A bulk donor with Rashba coupling, in a Zeeman field

In effective atomic units, H = ½p² + 0.6(σ_xp_y − σ_yp_x) − ½σ_z − 1/r, with Pauli matrices σ. Enclose E, the lowest level with J_z = L_z + σ_z/2 = 3/2 and even parity in z, in the 3D continuum.

Bounds, including intermediate ones, are rounded outwards (lower ones down, upper ones up), and each ε up to which W ≥ 0 is proved is rounded down. Gaps and percentages come from the printed numbers.

Without the attraction, H₀ has the lowest band ½p² − √((0.6p_y)² + (0.6p_x)² + 0.5²). At its minimum the spin lies along the field, and the energy is E₀ = −0.5.

Absorbing the coupling into a matrix gauge field costs at most (0.36 + 0.36)/2, so the diamagnetic inequality gives E ≥ −0.5 − 0.36 − 0.5 = −1.36. Giving 0.26p² to the attraction puts its lowest level in this sector, n = 2, at −0.125/0.52. Then the band of H₀ − 0.26p² starts at −0.6²/0.96 − 0.48·0.5²/0.72 = −13/24. Together, E ≥ −0.7821. From above, the trial function r e^(−λr) with nℓ, m, spin = 2p, 1, ↑ has ⟨H⟩ = 0.5λ² − 0.5λ − 0.5, and λ = 0.5 gives E ≤ −0.625.

To prove E ≥ ε, show that H − ε has no negative eigenvalue. For a share t of the kinetic energy, write H − ε = [t(p² + λ²)/2 − 1/r] + W. The bracket is diagonal in the Sturmians, which are Coulomb functions with the common exponent λ and ⟨1/r⟩ = 1. Its entries are tλn − 1, with n = radial nodes + ℓ + 1, so only the first few are negative. If W ≥ 0, then W ≥ WP(PWP)⁻¹PW for any projector P (Aronszajn), and with P on a few Sturmians that leaves a finite matrix. For one function φ, with w = ⟨s, Wφ⟩ on each Sturmian s, the determinant changes sign, so that one negative eigenvalue is lifted, if ⟨φ, Wφ⟩ + Σw²/(tλn − 1) < 0. Sturmians left out of a table have w = 0.

Take t = 0.52, λ = 0.9 and ε = −0.753. Then the band of H₀ − 0.26p² starts at −0.6²/0.96 − 0.48·0.5²/0.72 = −13/24. That is at least ε + tλ²/2 = −0.5424, so W ≥ 0. For the single Sturmian φ with nℓ, m, spin = 2p, 1, ↑,
  Wφ = [0.864/r + 0.348 + 0.6(σ_xp_y − σ_yp_x) − ½σ_z]φ.
The table has each operator's element between s and φ at λ = 1. By scaling, w is their sum with the weights 0.348/0.9 ≈ 0.38667, 0.6 and −0.5/0.9 ≈ −0.55556, plus 0.864 for s = φ.
s (nℓ, m, spin) | overlap | σ_xp_y − σ_yp_x | σ_z | w | tλn − 1 | w²/(tλn − 1)
2p, 1, ↑ | 2 | 0 | 2 | 0.5262 | −0.064 | −4.326
3p, 1, ↑ | −1 | 0 | −1 | 0.1689 | 0.404 | 0.07061
3d, 2, ↓ | 0 | −2 | 0 | −1.200 | 0.404 | 3.564
The last column and ⟨φ, Wφ⟩ = 0.5262 add up to −0.17 < 0. That lifts the bracket's only negative entry, so E ≥ −0.753.

A mixture φ = Σ c·s does better, at t = 0.47, λ = 0.9 and ε = −0.72. Then the band of H₀ − 0.235p² starts at −0.6²/1.06 − 0.53·0.5²/0.72 ≥ −0.52366. That covers ε + tλ²/2 = −0.52965. With ⟨X⟩ for ⟨s, Xφ⟩ at λ = 0.9,
  w = ⟨s, Wφ⟩ = 0.477·n·c + 0.315⟨1⟩ + 0.6⟨σ_xp_y − σ_yp_x⟩ − 0.5⟨σ_z⟩.
s (nℓ, m, spin) | c | ⟨1⟩ | ⟨σ_xp_y − σ_yp_x⟩ | ⟨σ_z⟩ | w | tλn − 1 | w²/(tλn − 1)
2p, 1, ↑ | 15 | 36.67 | −8.000 | 36.67 | 2.726 | −0.154 | −48.25
3p, 1, ↑ | −3 | −26.667 | 0 | −26.667 | 0.6404 | 0.269 | 1.525
3d, 2, ↓ | 4 | 13.333 | −30.000 | −13.333 | −1.410 | 0.269 | 7.391
4p, 1, ↑ | 0 | 5.2705 | 2.5298 | 5.2705 | 0.5428 | 0.692 | 0.4258
4d, 2, ↓ | 0 | −5.44331 | 7.34847 | 5.44331 | −0.02722 | 0.692 | 0.0011
4f, 1, ↑ | 0 | 0 | −3.098 | 0 | −1.859 | 0.692 | 4.994
Here Σ cw = 33.33 and the last column sums to −33.91. Their total is negative, so E ≥ −0.72.

Now P takes all Sturmians with n ≤ N. The upper bound is Rayleigh–Ritz's in the same shells, with its own λ, and both are checked in interval arithmetic.
N | functions | λ | t | lower | upper | gap/binding | seconds, given λ
2 | 1 | 0.95 | 0.49 | −0.752 | −0.625 | 0.59 | 0.009
3 | 3 | 0.9 | 0.476 | −0.7190 | −0.7121 | 0.032 | 0.01
4 | 6 | 0.9 | 0.475 | −0.71773 | −0.7157 | 0.0094 | 0.01
6 | 15 | 0.9 | 0.47 | −0.716932 | −0.716904 | 1.3e-4 | 0.009
8 | 28 | 0.9 | 0.47 | −0.71691979 | −0.71691947 | 1.5e-6 | 0.01
11 | 55 | 0.9 | 0.47 | −0.71691964446 | −0.71691964420 | 1.2e-9 | 0.01
The binding energy obeys 0.21691964420 ≤ E₀ − E ≤ 0.21691964446, and relative gaps use its lower end. The earlier lower bounds fall short of the best upper one by 296% (diamagnetic inequality), 30% (shared kinetic energy), 17% (one-function projection) and 1.4% (mixture).

Perturbation theory from −1/8 adds −0.5 at first order, and −0.72 (ℓ = 2) at second order. Its total, −1.345, is below the best lower bound by 290% of the binding energy.

Keeping only the lowest angular momenta, at N = 6 and the same λ, with t searched afresh:
max ℓ | its weight in ψ at N = 11 (uncertified) | lower | upper
1 | 0.8920 | −0.753 | −0.624
2 | 0.0903 | −0.7189 | −0.7125
3 | 0.0164 | −0.71768 | −0.7158
4 | 0.0010 | −0.716951 | −0.716837

At N = 6 and λ = 0.9, a small t leaves more Sturmians with tλn < 1, and a large t makes W ≥ 0 fail sooner:
t | 1/(tλ) | W ≥ 0 is proved up to ε = | lower
0.05 | 22.2 | −0.5203 | none found
0.1 | 11.1 | −0.5405 | none found
0.3 | 3.70 | −0.6217 | −0.716998
0.47 | 2.36 | −0.7141 | −0.716932
0.73 | 1.52 | −1.0561 | −1.057

The best Ritz function's moments (uncertified), with the first trial's in brackets, are ⟨1/r⟩ ≈ 0.373 (0.250), ⟨r⟩ ≈ 3.25 (5.00), ⟨σ_xp_y − σ_yp_x⟩ ≈ −0.406 (0) and ⟨σ_z⟩ ≈ 0.817 (1.00).

Other levels, bounded the same way:
sector | level | lower | upper | level − E ≥ | ≤
J_z = 1/2, even in z | 1 | −1.14288 | −1.14287 | −0.42597 | −0.42595
J_z = −1/2, even in z | 1 | −0.80307 | −0.80306 | −0.08616 | −0.08614
J_z = −3/2, even in z | 1 | −0.63049 | −0.63048 | 0.08642 | 0.08644

The sector's lowest level of H + gσ_z is concave in g, and its slope is the mean ⟨σ_z⟩. So the chords between lower bounds at ±g and E ≤ −0.71691964420 enclose that mean.
g | lower at g | lower at −g | mean ≥ | ≤
0.1 | −0.63849561372 | −0.80122890694 | 0.784 | 0.844
0.01 | −0.70877582989 | −0.72512166756 | 0.8143 | 0.8203
0.002 | −0.71528615465 | −0.71855546235 | 0.8167 | 0.8180